Ising model on the two-sublattice bcc lattice, with J₁, J₂, J₂′, J₃ and J₃′

The infinite two-sublattice bcc lattice consists of the integer points (x, y, z) with all three coordinates even (type A) or all odd (type B), with metric R² = x² + y² + z². Each site has a spin σ = ±1, and H = Σ J σᵢσⱼ, counting each pair once, with couplings labelled by symmetry class.

class | R² | example | pairs per site
1 | 3 | (0,0,0) to (1,1,1), A–B | 4
2 | 4 | (0,0,0) to (2,0,0), A–A | 3/2
2′ | 4 | (−1,1,1) to (1,1,1), B–B | 3/2
3 | 8 | (0,0,0) to (2,2,0), A–A | 3
3′ | 8 | (−1,−1,1) to (1,1,1), B–B | 3

Bound the ground-state energy per site, E₀, for (J₁, J₂, J₂′, J₃, J₃′) = (12, 5, 11, 10, −8), (12, −11, 5, 12, −4), (5, 3, −2, −4, 5) and (4, 2, 4, 1, 2).

With spatial averages C = ⟨σᵢσⱼ⟩, the energy per site is E = 4J₁C₁ + (3/2)J₂C₂ + (3/2)J₂′C₂′ + 3J₃C₃ + 3J₃′C₃′. An inequality that holds in every state of a small cluster can be averaged over all the cluster's symmetry images. That makes it a linear constraint on these moments in any configuration, periodic or not. Below, a, b, c, … are the values on a cluster's sites, in order, and brackets give the classes of their pairs. Each step adds a constraint that the last optimum violates, and minimizes E again. The steps were picked from a wider search, with the final certificate known.

For (12, 5, 11, 10, −8), E = 48C₁ + (15/2)C₂ + (33/2)C₂′ + 30C₃ − 24C₃′. Term by term, E ≥ −126 at the moments (C₁, C₂, C₂′, C₃, C₃′) = (−1, −1, −1, −1, 1).
On the triangle a (0,0,0), b (−1,1,1), c (1,1,1) [ab, ac in class 1; bc in 2′], ⟨(a+b+c)²⟩ = 3 + 4C₁ + 2C₂′ ≥ 1, as the sum is odd, so L₁ = 1 + 2C₁ + C₂′ ≥ 0. It was −2 at the last optimum; now linear programming gives E ≥ −93 at (−1, −1, 1, −1, 1).
On the equilateral triangle a (2,0,0), b (0,2,0), c (0,0,2) [all pairs in class 3], (a+b+c)² ≥ 1 gives L₂ = 1 + 3C₃ ≥ 0. It was −2; now E ≥ −73 at (−1, −1, 1, −1/3, 1).
On (0,0,0), (2,0,0), (1,1,1) [ac, bc in 1; ab in 2], (a+b+c)² ≥ 1 gives L₃ = 1 + 2C₁ + C₂ ≥ 0. It was −2; now E ≥ −58 at (−1, 1, 1, −1/3, 1).
On the centred tetrahedron a (0,0,0), b (2,2,0), c (1,1,1), d (2,0,2), e (0,2,2) [ac, bc, cd, ce in 1; ab, ad, ae, bd, be, de in 3], ⟨(a+b+c+d+e)²⟩ = 5 + 8C₁ + 12C₃ ≥ 1, so L₄ = 1 + 2C₁ + 3C₃ ≥ 0. It was −2, but (0, −1, −1, −1/3, 1) still reaches −58.
On (0,0,0), (2,0,0), (0,2,0) [ab, ac in 2; bc in 3], (a+b+c)² ≥ 1 gives L₅ = 1 + 2C₂ + C₃ ≥ 0. It was −4/3; now E ≥ −53 at (0, −1/3, −1, −1/3, 1).
The certificate is E + 53 = (61/4)L₁ + (35/4)L₄ + (15/4)L₅ + (5/4)(1 + C₂′) + 24(1 − C₃′), in which no term is negative. From above, a search of periodic cells suggests σ = −1 only at (0,0,0), (0,2,0), (1,1,1), (1,3,3), with periods (2,0,2), (2,0,−2), (0,4,0) (8-site cell). Per cell 16 of 32, 8 of 12, 12 of 12, 16 of 24 and 0 of 24 pairs are antiparallel, which matches the optimum, so E₀ = −53.
Relative to the ordering energy (a uniformly random configuration’s energy minus this one’s), 53, the gap went 138%, 75%, 38%, 9.4%, 9.4%, 0, and dropping one constraint reopens it to 34% (L₁), 9.4% (L₄) or 9.4% (L₅). For general couplings the multipliers are (8J₁ + J₂ − 4J₃)/4 on L₁, (4J₃ − J₂)/4 on L₄, 3J₂/4 on L₅, (6J₂′ + 4J₃ − 8J₁ − J₂)/4 on (1 + C₂′) and −3J₃′ on (1 − C₃′). Varying J₃ alone, the proof holds for 35/4 ≤ J₃ ≤ 101/4.

For (12, −11, 5, 12, −4), E = 48C₁ − (33/2)C₂ + (15/2)C₂′ + 36C₃ − 12C₃′. With L₁ to L₅, E ≥ −57 at (−1, 1, 1, 1/3, 1).
On (0,0,0), (2,2,0), (1,1,1) [ac, bc in 1; ab in 3], (a+b+c)² ≥ 1 gives L₆ = 1 + 2C₁ + C₃ ≥ 0. It was −2/3; now E ≥ −105/2 at (−1/2, 1, 0, 0, 1).
On the sites of L₅, (b+c−a)² ≥ 1 gives L₇ = 1 − 2C₂ + C₃ ≥ 0. It was −1; now E ≥ −177/4 at (−1/2, 1/2, 0, 0, 1).
On a (0,0,0), b (2,0,0), c (0,2,0), d (1,1,1), e (0,0,2) [ad, bd, cd, de in 1; ab, ac, ae in 2; bc, be, ce in 3], ⟨(b+c+d+e−a)²⟩ = 5 + 4C₁ − 6C₂ + 6C₃ ≥ 1, so L₈ = 2 + 2C₁ − 3C₂ + 3C₃ ≥ 0. It was −1/2; now E ≥ −83/2 at (−1/2, 1/3, 0, 0, 1).
On a (1,1,−1), b (0,0,0), c (2,0,0), d (0,2,0), e (1,1,1) [ab, ac, ad, be, ce, de in 1; bc, bd in 2; ae in 2′; cd in 3], ⟨(a+b+c+d+e)²⟩ = 5 + 12C₁ + 4C₂ + 2C₂′ + 2C₃ ≥ 1, so L₉ = 2 + 6C₁ + 2C₂ + C₂′ + C₃ ≥ 0. It was −1/3; now E ≥ −203/5 at (−2/5, 1/3, −1/5, −1/15, 1).
On a (2,0,0), b (0,2,0), c (1,−1,1), d (1,1,1), e (3,1,1), f (0,0,2) [ac, ad, ae, bd, cf, df in 1; cd, de in 2′; ab, af, bf in 3; ce in 3′; bc, be, ef in a further class 4, with R² = 11], ⟨(a+b+2c+d−e+f)²⟩ = 9 + 12C₁ + 2C₂′ + 6C₃ − 4C₃′ ≥ 1, so L₁₀ = 4 + 6C₁ + C₂′ + 3C₃ − 2C₃′ ≥ 0. It was −4/5; now E ≥ −37 at (0, 1/3, −1, −1/3, 1).
The certificate is E + 37 = 3L₁ + 2L₄ + (11/2)L₈ + (9/2)L₁₀ + 3(1 − C₃′). Take σ = −1 only at (0,0,0), (1,1,1), (0,0,2), (1,3,3), with periods (2,0,2), (2,0,−2), (0,4,0) (8-site cell). Per cell 16 of 32, 4 of 12, 12 of 12, 16 of 24 and 0 of 24 pairs are antiparallel, which matches the optimum, so E₀ = −37.
Relative to the ordering energy, 37, the gap went 54%, 42%, 20%, 12%, 9.7%, 0, and dropping one constraint reopens it to 3.4% (L₈) or 9.7% (L₁₀). Dropping just L₁ or L₄ costs nothing. As C₃ = −1/3 + (1/3)L₁ + (2/3)L₄ − (1/3)L₁₀ + (2/3)(1 − C₃′), any configuration within ε of E₀ has −1/3 − (2/27)ε ≤ C₃ ≤ −1/3 + (1/3)ε.

For (5, 3, −2, −4, 5), E = 20C₁ + (9/2)C₂ − 3C₂′ − 12C₃ + 15C₃′. With L₁ to L₁₀, E ≥ −91/2 at (−1, 1, 1, 1, −1).
On (0,0,0), (−1,−1,1), (1,1,1) [ab, ac in 1; bc in 3′], (a+b+c)² ≥ 1 gives L₁₁ = 1 + 2C₁ + C₃′ ≥ 0. It was −2; now E ≥ −69/2 at (0, −1, 1, 1, −1).
On (1,1,−1), (1,−1,1), (−1,1,1) [all pairs in class 3′], (a+b+c)² ≥ 1 gives L₁₂ = 1 + 3C₃′ ≥ 0. It was −2; now E ≥ −169/6 at (−1/3, −1/3, 1, 1, −1/3).
On (1,−1,1), (−1,1,1), (1,1,1) [ac, bc in 2′; ab in 3′], (a+b−c)² ≥ 1 gives L₁₃ = 1 − 2C₂′ + C₃′ ≥ 0. It was −4/3; now E ≥ −157/6 at (−1/3, −1/3, 1/3, 1, −1/3).
On the centred tetrahedron a (−1,−1,−1), b (1,1,−1), c (0,0,0), d (1,−1,1), e (−1,1,1) [ac, bc, cd, ce in 1; ab, ad, ae, bd, be, de in 3′], ⟨(a+b+c+d+e)²⟩ = 5 + 8C₁ + 12C₃′ ≥ 1, so L₁₄ = 1 + 2C₁ + 3C₃′ ≥ 0. It was −2/3; now E ≥ −47/2 at (−1/2, 0, 1/2, 1, 0).
On a (1,1,−1), b (0,0,0), c (1,−1,1), d (−1,1,1), e (1,1,1) [ab, bc, bd, be in 1; ae, ce, de in 2′; ac, ad, cd in 3′], ⟨(a+b+c+d−e)²⟩ = 5 + 4C₁ − 6C₂′ + 6C₃′ ≥ 1, so L₁₅ = 2 + 2C₁ − 3C₂′ + 3C₃′ ≥ 0. It was −1/2; now E ≥ −23 at (−1/2, 0, 1/3, 1, 0).
On a (1,1,−1), b (0,0,0), c (2,0,0), d (1,−1,1), e (1,1,1) [ab, ac, bd, be, cd, ce in 1; bc in 2; ae, de in 2′; ad in 3′], ⟨(a+b+c+d+e)²⟩ = 5 + 12C₁ + 2C₂ + 4C₂′ + 2C₃′ ≥ 1, so L₁₆ = 2 + 6C₁ + C₂ + 2C₂′ + C₃′ ≥ 0. It was −1/3; now E ≥ −229/10 at (−2/5, −1/5, 1/3, 1, −1/15).
On a (1,1,−1), b (−2,0,0), c (0,0,0), d (0,2,0), e (1,−1,1), f (−1,1,1) [ac, ad, bf, ce, cf, df in 1; bc, cd in 2; bd in 3; ae, af, ef in 3′; ab, be, de in 4], ⟨(a−b+c+2d+e+f)²⟩ = 9 + 12C₁ + 2C₂ − 4C₃ + 6C₃′ ≥ 1, so L₁₇ = 4 + 6C₁ + C₂ − 2C₃ + 3C₃′ ≥ 0. It was −4/5; now E ≥ −45/2 at (0, −1, 1/3, 1, −1/3).
The certificate is E + 45/2 = 4L₃ + (7/2)L₁₄ + L₁₅ + (1/2)L₁₇ + 11(1 − C₃). Take σ = −1 only at (0,0,0), (1,1,1), (0,2,2), (1,1,3), with periods (2,0,2), (2,0,−2), (0,4,0) (8-site cell). Per cell 16 of 32, 12 of 12, 4 of 12, 0 of 24 and 16 of 24 pairs are antiparallel, which matches the optimum, so E₀ = −45/2.
Relative to the ordering energy, 45/2, the gap went 102%, 53%, 25%, 16%, 4.4%, 2.2%, 1.8%, 0, and dropping one constraint reopens it to 1.8% (L₁₇). Dropping just L₃, L₁₄ or L₁₅ costs nothing. The simpler choice of σ = +1 on type A and σ = −1 on type B has moments (−1, 1, 1, 1, 1), so the certificate's nonzero term is L₁₄ = 2, and it lies (7/2)·2 = 7 above the lower bound.

For (4, 2, 4, 1, 2), E = 16C₁ + 3C₂ + 6C₂′ + 3C₃ + 6C₃′. With L₁ to L₁₇, E ≥ −74/9 at (1/9, −1/3, −1, −1/3, −1/3).
On a (0,0,0), b (−1,−1,1), c (1,−1,1), d (−1,1,1), e (1,1,1) [ab, ac, ad, ae in 1; bc, bd, ce, de in 2′; be, cd in 3′], ⟨(a+b+c+d+e)²⟩ = 5 + 8C₁ + 8C₂′ + 4C₃′ ≥ 1, so L₁₈ = 1 + 2C₁ + 2C₂′ + C₃′ ≥ 0. It was −10/9; now E ≥ −55/8 at (−1/8, −3/8, −1/4, −1/4, −1/4).
On a (1,1,−1), b (0,0,0), c (2,0,0), d (0,2,0), e (1,−1,1), f (−1,1,1), g (1,1,1) [ab, ac, ad, be, bf, bg, ce, cg, df, dg in 1; bc, bd in 2; ag, eg, fg in 2′; cd in 3; ae, af, ef in 3′; cf, de in 4], ⟨(a+b+c+d+e+f+g)²⟩ = 7 + 20C₁ + 4C₂ + 6C₂′ + 2C₃ + 6C₃′ + 4C₄ ≥ 1, so 3 + 10C₁ + 2C₂ + 3C₂′ + C₃ + 3C₃′ + 2C₄ ≥ 0. On the centred octahedron a (0,0,−2), b (0,−2,0), c (−2,0,0), d (0,0,0), e (2,0,0), f (0,2,0), g (0,0,2) [ad, bd, cd, de, df, dg in 2; ab, ac, ae, af, bc, be, bg, cf, cg, ef, eg, fg in 3; ag, bf, ce in a further class 6, with R² = 16], ⟨(a+b+c+d+e+f+g)²⟩ = 7 + 12C₂ + 24C₃ + 6C₆ ≥ 1, so 1 + 2C₂ + 4C₃ + C₆ ≥ 0. On a (1,−1,−1), b (1,1,−1), c (−2,0,0), d (0,0,0), e (2,0,0), f (1,−1,1), g (1,1,1) [ad, ae, bd, be, df, dg, ef, eg in 1; cd, de in 2; ab, af, bg, fg in 2′; ag, bf in 3′; ac, bc, cf, cg in 4; ce in 6], ⟨(a+b−c+d+e+f+g)²⟩ = 7 + 16C₁ + 8C₂′ + 4C₃′ − 8C₄ − 2C₆ ≥ 1, so 3 + 8C₁ + 4C₂′ + 2C₃′ − 4C₄ − C₆ ≥ 0. Adding these three with weights 2, 1 and 1 cancels C₄ and C₆ and leaves 10 + 28C₁ + 6C₂ + 10C₂′ + 6C₃ + 8C₃′ ≥ 0, or L₁₉ = 5 + 14C₁ + 3C₂ + 5C₂′ + 3C₃ + 4C₃′ ≥ 0. It was −7/8; now E ≥ −6 at (−1/3, 1/3, −1/9, −1/9, −1/9).
The certificate is E + 6 = (1/2)L₁₄ + (1/2)L₁₈ + L₁₉. Take σ = −1 only where y + z ≡ 0 mod 4 (4-site cell). Per cell 8 of 16, 4 of 6, 4 of 6, 8 of 12 and 8 of 12 pairs are antiparallel, and the moments are (0, −1/3, −1/3, −1/3, −1/3), so E₀ = −6.
Relative to the ordering energy, 6, the gap went 37%, 15%, 0, and dropping one constraint reopens it to 5.6% (L₁₄), 11% (L₁₈) or 15% (L₁₉). The simpler choice of σ = +1 on type A and σ = −1 on type B has moments (−1, 1, 1, 1, 1), so the certificate's nonzero terms are L₁₄ = 2, L₁₈ = 2 and L₁₉ = 6, and it lies (1/2)·2 + (1/2)·2 + 6 = 8 above the lower bound.

The searches whose results were kept took 1 s.